Blume–Emery–Griffiths model on the 1/5-depleted square lattice, with J₁, J₁′, J₂, K₁ and D

The infinite 1/5-depleted square lattice consists of the integer points (x, y) with x + 2y not divisible by 5, with metric R² = x² + y². Each site has a spin S = 0 or ±1, and H = Σ J SᵢSⱼ + Σ K Sᵢ²Sⱼ² + Σ D Sᵢ², counting each pair once, with couplings labelled by symmetry class.

class | R² | example | pairs per site
1 | 1 | (1,0) to (2,0) | 1
1′ | 1 | (0,1) to (1,1) | 1/2
2 | 2 | (1,0) to (0,1), ends share no class-1 neighbours | 1

Bound the ground-state energy per site, E₀, for (J₁, J₁′, J₂, K₁, D) = (3, 2, 1, 2, 1), (8, 4, 3, 8, 2), (−4, 1, 1, 3, 2) and (4, 3, −2, 3, 2).

With spatial averages Q = ⟨S²⟩, C = ⟨SᵢSⱼ⟩ and X = ⟨Sᵢ²Sⱼ²⟩, the energy per site is E = J₁C₁ + (1/2)J₁′C₁′ + J₂C₂ + K₁X₁ + DQ. An inequality that holds in every state of a small cluster can be averaged over all the cluster's symmetry images. That makes it a linear constraint on these moments in any configuration, periodic or not. Below, a, b, c, … are the values on a cluster's sites, in order, and brackets give the classes of their pairs. Each step adds a constraint that the last optimum violates, and minimizes E again. The steps were picked from a wider search, with the final certificate known.

For (3, 2, 1, 2, 1), E = Q + 3C₁ + C₁′ + C₂ + 2X₁. Term by term, E ≥ −5 at the moments (Q, C₁, C₁′, C₂, X₁) = (0, −1, −1, −1, 0).
On the pair a (1,0), b (2,0) [in class 1], ab + a²b² ≥ 0 in all 3² states, so L₁ = C₁ + X₁ ≥ 0. It was −1 at the last optimum; now linear programming gives E ≥ −3 at (0, −1, −1, −1, 1).
On the sites of L₁, a² − a²b² ≥ 0 in all 3² states, so L₂ = Q − X₁ ≥ 0. It was −1; now E ≥ −2 at (0, 0, −1, −1, 0).
On the right triangle a (1,0), b (0,1), c (1,1) [ac in class 1; bc in 1′; ab in 2], a² + c² + ab + ac + bc − a²c² ≥ 0 in all 3³ states, so L₃ = 2Q + C₁ + C₁′ + C₂ − X₁ ≥ 0. It was −2; now E ≥ −1 at (1, 0, −1, −1, 0).
On the sites of L₁, −a² − b² + a²b² ≥ −1 in all 3² states, so L₄ = 1 − 2Q + X₁ ≥ 0. It was −1; now E ≥ −1/2 at (1/2, 0, −1, 0, 0).
On the sites of L₃, b² + c² + ab + ac + 2bc ≥ 0 in all 3³ states, so L₅ = 2Q + C₁ + 2C₁′ + C₂ ≥ 0. It was −1, but (1/2, 0, 0, −1, 0) still reaches −1/2.
On the sites of L₃, a² + b² + 2ab + ac + bc ≥ 0 in all 3³ states, so L₆ = 2Q + C₁ + C₁′ + 2C₂ ≥ 0. It was −1; now E ≥ −1/3 at (2/3, −1/3, −1/3, −1/3, 1/3).
The certificate is E + 1/3 = (13/6)L₁ + (1/2)L₃ + (1/3)L₄ + (1/6)L₅ + (1/6)L₆, in which no term is negative. From above, a search of periodic cells suggests S = −1 where 2x − y ≡ 1, 4, 8, 12 mod 15; S = +1 for 3, 7, 11, 14; otherwise S = 0 (12-site cell). Per cell SᵢSⱼ sums to −4 over 12, −2 over 6 and −4 over 12 pairs, which matches the optimum, so E₀ = −1/3.
Relative to the ordering energy (a uniformly random configuration’s energy minus this one’s), 14/9 + 1/3 = 17/9, the gap went 247%, 141%, 88%, 35%, 8.8%, 8.8%, 0, and dropping one constraint reopens it to 115% (L₁), 18% (L₃), 8.8% (L₄), 8.8% (L₅) or 8.8% (L₆). For general couplings the multipliers are (4J₁ − J₁′ − 2J₂ + 2K₁ + D)/6 on L₁, (2J₁ − 2K₁ − D)/2 on L₃, (2J₁ + J₁′ + 2J₂ − 2K₁ − 4D)/6 on L₄, (2J₁′ + 2K₁ + D − 2J₁ − 2J₂)/6 on L₅ and (4J₂ + 2K₁ + D − 2J₁ − J₁′)/6 on L₆. Varying J₁′ alone, the proof holds for 3/2 ≤ J₁′ ≤ 3. Below 3/2 the structure is beaten by S = −1 where 2x − y ≡ 2, 3 mod 5; otherwise S = +1 (4-site cell), with moments (1, −1, 1, −1, 1). Above 3 it is beaten by S = −1 where x + y ≡ 0 mod 2; otherwise S = +1 (8-site cell), with moments (1, −1, −1, 1, 1).

For (8, 4, 3, 8, 2), E = 2Q + 8C₁ + 2C₁′ + 3C₂ + 8X₁. With L₁ to L₆, E ≥ −2/3 at (1/2, 0, −1/3, −1/3, 0).
On the sites of L₃, 2b² + 2ab + ac + 2bc + a²c² ≥ 0 in all 3³ states, so L₇ = 2Q + C₁ + 2C₁′ + 2C₂ + X₁ ≥ 0. It was −1/3; now E ≥ −1/2 at (1/2, 0, 0, −1/2, 0).
The certificate is E + 1/2 = (13/2)L₁ + (1/2)L₄ + L₆ + (1/2)L₇ + (1/2)X₁. Take S = −1 where 3x + y ≡ 2, 8 mod 10; S = +1 for 4, 6; otherwise S = 0 (8-site cell). Per cell SᵢSⱼ sums to 0 over 8, 0 over 4 and −4 over 8 pairs, which matches the optimum, so E₀ = −1/2.
Relative to the ordering energy, 44/9 + 1/2 = 97/18, the gap went 3.1%, 0, and dropping one constraint reopens it to 121% (L₁), 9.3% (L₄), 9.3% (L₆) or 3.1% (L₇). As Q = 1/2 − (1/2)L₄ + (1/2)X₁, any configuration within ε of E₀ has 1/2 − ε ≤ Q ≤ 1/2 + ε.

For (−4, 1, 1, 3, 2), E = 2Q − 4C₁ + (1/2)C₁′ + C₂ + 3X₁. With L₁ to L₇, E ≥ −9/2 at (0, 1, 0, −1/2, 0).
On the sites of L₁, the integer N = a−b has ⟨N⟩ = 0 and ⟨N²⟩ = 2Q − 2C₁, so N(N−1) ≥ 0 gives L₈ = Q − C₁ ≥ 0. It was −1; now E ≥ −7/4 at (1/2, 1/2, 0, −3/4, 0).
On the sites of L₁, −ab + a²b² ≥ 0 in all 3² states, so L₉ = −C₁ + X₁ ≥ 0. It was −1/2; now E ≥ −1/2 at (1, 1, −1, −1, 1).
The certificate is E + 1/2 = (1/6)L₅ + (1/6)L₆ + (4/3)L₈ + 3L₉ + (1/2)(1 + C₂). Take S = −1 where 3x + y ≡ 1, 2, 8, 9 mod 10; otherwise S = +1 (8-site cell). Per cell SᵢSⱼ sums to 8 over 8, −4 over 4 and −8 over 8 pairs, which matches the optimum, so E₀ = −1/2.
Relative to the ordering energy, 8/3 + 1/2 = 19/6, the gap went 126%, 39%, 0, and dropping one constraint reopens it to 39% (L₉). Dropping just L₅, L₆ or L₈ costs nothing. The simpler choice of S = 0 everywhere has moments (0, 0, 0, 0, 0), so the certificate's nonzero term is 1 + C₂ = 1, and it lies (1/2)·1 = 1/2 above the lower bound.

For (4, 3, −2, 3, 2), E = 2Q + 4C₁ + (3/2)C₁′ − 2C₂ + 3X₁. With L₁ to L₉, E ≥ −11/4 at (0, 0, −1/2, 1, 0).
On (1,0), (0,1) [in class 2], (b−a)(b−a−1) ≥ 0 gives L₁₀ = Q − C₂ ≥ 0. It was −1; now E ≥ −5/2 at (1, −1, −1, 1, 1).
The certificate is E + 5/2 = 4L₁ + L₂ + L₁₀ + (3/2)(1 + C₁′) + (1 − C₂). Take S = −1 where x + y ≡ 0 mod 2; otherwise S = +1 (8-site cell). Per cell SᵢSⱼ sums to −8 over 8, −4 over 4 and 8 over 8 pairs, which matches the optimum, so E₀ = −5/2.
Relative to the ordering energy, 8/3 + 5/2 = 31/6, the gap went 4.8%, 0, and dropping one constraint reopens it to 36% (L₁) or 4.8% (L₁₀). Dropping just L₂ costs nothing. For general couplings the multipliers are J₁ on L₁, J₁ − K₁ on L₂, K₁ + D − J₁ on L₁₀, J₁′/2 on (1 + C₁′) and J₁ − J₂ − K₁ − D on (1 − C₂). Varying K₁ alone, the proof holds for 2 ≤ K₁ ≤ 4.

The searches whose results were kept took 0.2 s.